Stretching zero-point energy of thietane

Consider the 6 bonds to hydrogen of thietane (SMILES C1CSC1), in one puckered conformation, leaving out all other motion: 1 and 2 are C–H (1.100 Å, a = 1.96 Å⁻¹); 3 and 4 are C–H (1.101 Å, a = 1.97 Å⁻¹); 5 is C–H (1.102 Å, a = 1.96 Å⁻¹); 6 is C–H (1.101 Å, a = 1.95 Å⁻¹). With Δrᵢ a bond's extension and aᵢ its Morse parameter, let xᵢ = aᵢΔrᵢ ∈ ℝ, pᵢ = −i∂/∂xᵢ and yᵢ = 1 − exp(−xᵢ). Wilson's kinetic matrix and B3LYP/def2-SVP force constants, rounded and without couplings under 0.4%, give symmetric matrices g and f. In cm⁻¹, H = p·gp + y·fy, with

p·gp = 69.7(p₁² + p₂² + p₅²) + 70.4(p₃² + p₄²) + 68.9p₆² − 3.5(p₁p₃ + p₂p₄) − 3.3p₅p₆,
y·fy = 34700(y₁² + y₂²) + 33900(y₃² + y₄²) + 34100y₅² + 34900y₆² + 540(y₁y₃ + y₂y₄) + 460y₅y₆.

Bound its lowest eigenvalue E. All claims are about this model, not about experiment.

Bounds, including any figure marked "at least", are rounded outwards (lower ones down, upper ones up); within lower bounds, ε and d·η/2 are rounded up, and the bonds' energies down. The percentages below come from the printed numbers.

Uncoupled, each bond would be a Morse oscillator with energy √(gᵢᵢfᵢᵢ) − gᵢᵢ/4, in all 2·1537.7567 + 2·1527.2495 + 1524.2527 + 1533.4555 = 9187.7206. Since |2gᵢⱼpᵢpⱼ| ≤ ε(gᵢᵢpᵢ² + gⱼⱼpⱼ²) for ε = |gᵢⱼ|/√(gᵢᵢgⱼⱼ), and likewise for f, paying for the cross terms leaves the shares (0.975, 0.975, 0.975, 0.975, 0.976, 0.976) of the gᵢᵢ and (0.992, 0.992, 0.992, 0.992, 0.993, 0.993) of the fᵢᵢ. So E ≥ 2·1512.47 + 2·1502.14 + 1500.71 + 1509.77 = 9039.7, and with one quantum in bond 5 the next level is at least 11939.1.

Completing a square with any vector field F(x) gives p·gp ≥ div F − F·g⁻¹F. Take F = N(y − η) for a matrix N with diagonal d, so that div F = Σdᵢ(1 − yᵢ), and put η = f⁻¹d/2. What remains is a quadratic form, and

E ≥ tr N − d·η/2 whenever f − Nᵀg⁻¹N ⪰ 0.

For N = diag(1541.7, 1541.7, 1531.3, 1531.3, 1528.2, 1537.2) that matrix has the pivots 578, 578, 3.94, 3.94, 575, 4.12, and E ≥ 9211.4 − 102.12. The choice N = √(gf) makes the matrix vanish. Its trace is half the sum of the harmonic frequencies 3064.0, 3071.1, 3071.1, 3120.0, 3128.1, 3128.1, which before their rounding is at least 9291.2247. It has d = (1554.97, 1554.97, 1544.64, 1544.64, 1541.50, 1550.50) and η = (0.0222, 0.0222, 0.0226, 0.0226, 0.0225, 0.0221), whose unrounded values give d·η/2 ≤ 103.8967.

From above, take the product of exp(−bᵢ(1 − mᵢ)xᵢ + bᵢyᵢ), with b = (22.31, 22.31, 21.94, 21.94, 22.12, 22.51) and means ⟨y⟩ = m = (0.0222, 0.0222, 0.0226, 0.0226, 0.0225, 0.0221). Its energy is 4542.02 (kinetic) + 4542.56 (variances) + 103.91 (m·fm). Ritz's method multiplies it by polynomials in y. Each distance below is to the best opposite bound, 9187.337130 or 9187.337132, relative to the anharmonic correction 103.8967.

method | bound | distance | time
N diagonal | ≥ 9109.28 | 75% | 30 ms
N on bonds that meet (12 entries) | ≥ 9187.3280 | 0.0088% | 20 ms
N full (36 entries) | ≥ 9187.3280 | 0.0088% | 10 ms
degree 0 (1 function) | ≤ 9188.5 | 1.1% | 40 ms
degree 2 (28 functions) | ≤ 9187.355 | 0.017% | 40 ms
degree 4 (210 functions) | ≤ 9187.337151 | 2.0×10⁻⁵% | 50 ms
degree 6 (924 functions) | ≤ 9187.337132 | 1.9×10⁻⁶% | 60 ms

Temple's inequality, with the variance 0.001439 at degree 6 and the next level's bound 11939.1, gives E ≥ 9187.337130. That beats the full N. So 9187.337130 ≤ E ≤ 9187.337132 for thietane, and the uncoupled value is too high by at least 0.38.

Forcing some entries of N to zero, and maximizing its trace again, shows what the 5 kinds of pair with the largest |NᵢⱼNⱼᵢ| are worth; the loss is the fall in the lower bound. Couplings are relative to the geometric mean of the diagonal, and the correlation of the y's is the Ritz state's.

pairs | bonds | in g | in f | correlation | loss
(1,3) (2,4) | C–H, C–H | −0.025 | 0.008 | −0.016 | 52
(5,6) | C–H, C–H | −0.024 | 0.007 | −0.015 | 26
(1,2) | C–H, C–H | 0 | 0 | −1×10⁻¹¹ | <0.3
(1,4) (2,3) | C–H, C–H | 0 | 0 | −1×10⁻¹¹ | <0.3
(1,5) (2,5) | C–H, C–H | 0 | 0 | 0.000 | <0.3

For other masses, recalculate the full N, and the Ritz value at degree 6 with b and m adapted to the new g. A deuteron on bond 1 makes g₁₁ = 37.6 and 8782.1857 ≤ E ≤ 8782.1954. A deuteron on bond 3 makes g₃₃ = 37.97 and 8784.8984 ≤ E ≤ 8784.9080. A deuteron on bond 5 makes g₅₅ = 37.6 and 8785.8000 ≤ E ≤ 8785.8096. A deuteron on bond 6 makes g₆₆ = 37.12 and 8782.5862 ≤ E ≤ 8782.5959. In this model deuterium therefore prefers bond 1 (C–H), by at least 0.39 cm⁻¹.

Gaps and ratios use the printed bounds unless stated. Intermediate decimals and uncertified values are each rounded from full precision. The final lower bound is from Temple's inequality.